A donor in a parabolic dot and a tilted magnetic field

The dot has frequency 1 along an axis at sin²θ = 0.64 to z, and 4 across it, and B = 0.5 lies along z. In effective atomic units and without spin, H = ½(p + A)² + 3.2x² + 8y² + 5.3z² − 7.2xz − 1/r, with A = (−0.25y, 0.25x, 0). Enclose E, the lowest level with even parity under inversion, in the 3D continuum.

Bounds, including intermediate ones, are rounded outwards (lower ones down, upper ones up), and each ε up to which W ≥ 0 is proved is rounded down. Gaps and percentages come from the printed numbers.

Expanded, H = H₀ − 1/r with H₀ = ½p² + 3.23125x² + 8.03125y² + 5.3z² − 7.2xz + 0.25L_z. Its normal modes have Ω⁶ − 33.25Ω⁴ + 290.65Ω² − 256 = 0, or Ω = 0.9947, 3.863 and 4.164. So its spectrum in the sector starts at E₀ ≈ 4.511.

By the diamagnetic inequality, 0.205(p + A)² − 1/r ≥ −0.5/0.41. The rest of H is at least 3.461, so E ≥ 2.241. Giving 0.205p² to the attraction puts its level n = 1 at −0.5/0.41. Then H₀ − 0.205p² has Ω⁶ − 19.66875Ω⁴ + 101.16Ω² − 50.926 = 0, or Ω = 0.7506, 2.937 and 3.237, so it's at least 3.462. Together, E ≥ 2.242. From above, the trial function e^(−λr) with nℓ, m = 1s, 0 has ⟨H⟩ = 0.5λ² − λ + 16.5625/λ², and λ = 2.7 gives E ≤ 3.217.

To prove E ≥ ε, show that H − ε has no negative eigenvalue. For a share t of the kinetic energy, write H − ε = [t(p² + λ²)/2 − 1/r] + W. The bracket is diagonal in the Sturmians, which are Coulomb functions with the common exponent λ and ⟨1/r⟩ = 1. Its entries are tλn − 1, with n = radial nodes + ℓ + 1, so only the first few are negative. If W ≥ 0, then W ≥ WP(PWP)⁻¹PW for any projector P (Aronszajn), and with P on a few Sturmians that leaves a finite matrix. For one function φ, with w = ⟨s, Wφ⟩ on each Sturmian s, the determinant changes sign, so that one negative eigenvalue is lifted, if ⟨φ, Wφ⟩ + Σw²/(tλn − 1) < 0. Sturmians left out of a table have w = 0.

Take t = 0.241, λ = 3.5 and ε = 2.447. Then H₀ − 0.1205p² has Ω⁶ − 25.266875Ω⁴ + 167.424Ω² − 110.326 = 0, or Ω = 0.85963, 3.3485 and 3.6490, so it's at least 3.9285. That is at least ε + tλ²/2 = 3.923125, so W ≥ 0. For the single Sturmian φ with nℓ, m = 1s, 0, which L_z annihilates,
  Wφ = [2.6565/r − 8.572 + 3.23125x² + 8.03125y² + 5.3z² − 7.2xz]φ.
The table has each operator's element between s and φ at λ = 1. By scaling, w is their sum with the weights −8.572/3.5 ≈ −2.449143, 3.23125/3.5³ ≈ 0.07536443, 8.03125/3.5³ ≈ 0.1873178, 5.3/3.5³ ≈ 0.1236152 and −7.2/3.5³ ≈ −0.1679300, plus 2.6565 for s = φ.
s (nℓ, m) | overlap | x² | y² | z² | xz | w | tλn − 1 | w²/(tλn − 1)
1s, 0 | 1 | 1 | 1 | 1 | 0 | 0.59365 | −0.1565 | −2.2519
2s, 0 | −√2/2 | −3√2/2 | −3√2/2 | −3√2/2 | 0 | 0.91235 | 0.687 | 1.2116
3s, 0 | 0 | √3 | √3 | √3 | 0 | 0.66909 | 1.5305 | 0.29251
3d, 2 | 0 | 3/2 | −3/2 | 0 | 0 | −0.16793 | 1.5305 | 0.018426
3d, 1 | 0 | 0 | 0 | 0 | −3/2 | 0.25190 | 1.5305 | 0.041459
3d, 0 | 0 | −√6/2 | −√6/2 | √6 | 0 | −0.018925 | 1.5305 | 2.34e-4
3d, −1 | 0 | 0 | 0 | 0 | 3/2 | −0.25190 | 1.5305 | 0.041459
3d, −2 | 0 | 3/2 | −3/2 | 0 | 0 | −0.16793 | 1.5305 | 0.018426
4s, 0 | 0 | −1/2 | −1/2 | −1/2 | 0 | −0.19315 | 2.374 | 0.015715
4d, 2 | 0 | −√6/4 | √6/4 | 0 | 0 | 0.068557 | 2.374 | 0.00198
4d, 1 | 0 | 0 | 0 | 0 | √6/4 | −0.10284 | 2.374 | 0.00445
4d, 0 | 0 | 1/2 | 1/2 | −1 | 0 | 0.0077259 | 2.374 | 2.51e-5
4d, −1 | 0 | 0 | 0 | 0 | −√6/4 | 0.10284 | 2.374 | 0.00445
4d, −2 | 0 | −√6/4 | √6/4 | 0 | 0 | 0.068557 | 2.374 | 0.00198
The last column and ⟨φ, Wφ⟩ = 0.59365 add up to −0.0055 < 0. That lifts the bracket's only negative entry, so E ≥ 2.447.

Now P takes all Sturmians with n ≤ N. The upper bound is Rayleigh–Ritz's in the same shells, with its own λ, and both are checked in interval arithmetic.
N | functions | λ | t | lower | upper | gap/binding | seconds, given λ
1 | 1 | 3.5 | 0.241 | 2.449 | 3.22 | 0.39 | 0.02
2 | 2 | 4.5 | 0.162 | 2.478 | 2.84 | 0.18 | 0.02
3 | 8 | 4 | 0.193 | 2.501 | 2.617 | 0.059 | 0.03
5 | 29 | 4 | 0.1912 | 2.5254 | 2.5367 | 0.0057 | 0.05
7 | 72 | 6 | 0.09757 | 2.52820 | 2.52970 | 7.6e-4 | 0.1
10 | 190 | 6 | 0.09755 | 2.528741 | 2.528804 | 3.2e-5 | 0.5
14 | 504 | 8 | 0.05779 | 2.5287586 | 2.5287641 | 2.8e-6 | 5
With E₀ ≈ 4.51079249, the binding energy obeys 1.9820283 ≤ E₀ − E ≤ 1.9820339, and relative gaps use its lower end. The earlier lower bounds fall short of the best upper one by 15% (diamagnetic inequality), 14% (shared kinetic energy) and 4.1% (one-function projection).

Keeping only the lowest angular momenta, at N = 10 and the same λ, with t searched afresh:
max ℓ | its weight in ψ at N = 14 (uncertified) | lower | upper
0 | 0.9525 | 2.499 | 2.76
2 | 0.0446 | 2.5268 | 2.553
4 | 0.0027 | 2.52856 | 2.5315
6 | 1.9e-4 | 2.528732 | 2.52906

At N = 10 and λ = 6, a small t leaves more Sturmians with tλn < 1, and a large t makes W ≥ 0 fail sooner:
t | 1/(tλ) | W ≥ 0 is proved up to ε = | lower
0.01 | 16.7 | 4.308 | none found
0.02 | 8.33 | 4.105 | 2.5227
0.05 | 3.33 | 3.496 | 2.52801
0.09755 | 1.71 | 2.52877 | 2.528741
0.19 | 0.877 | 0.638 | 0.63

The best Ritz function's moments (uncertified), with the first trial's in brackets, are ⟨1/r⟩ ≈ 2.25 (2.70), ⟨x²⟩ ≈ 0.193 (0.137), ⟨y²⟩ ≈ 0.106 (0.137), ⟨z²⟩ ≈ 0.155 (0.137), ⟨xz⟩ ≈ 0.0649 (0) and ⟨L_z⟩ ≈ −0.00854 (0).

Other levels, bounded the same way:
sector | level | lower | upper | level − E ≥ | ≤
odd ℓ | 1 | 4.5104 | 4.5119 | 1.9816 | 1.9832

Varying B:
B | E₀ | binding at least | at most
0.175 | 4.501 | 1.9798 | 1.9799
0.35 | 4.505 | 1.9807 | 1.9808
0.5 | 4.511 | 1.9820 | 1.9821
0.7 | 4.521 | 1.9844 | 1.9845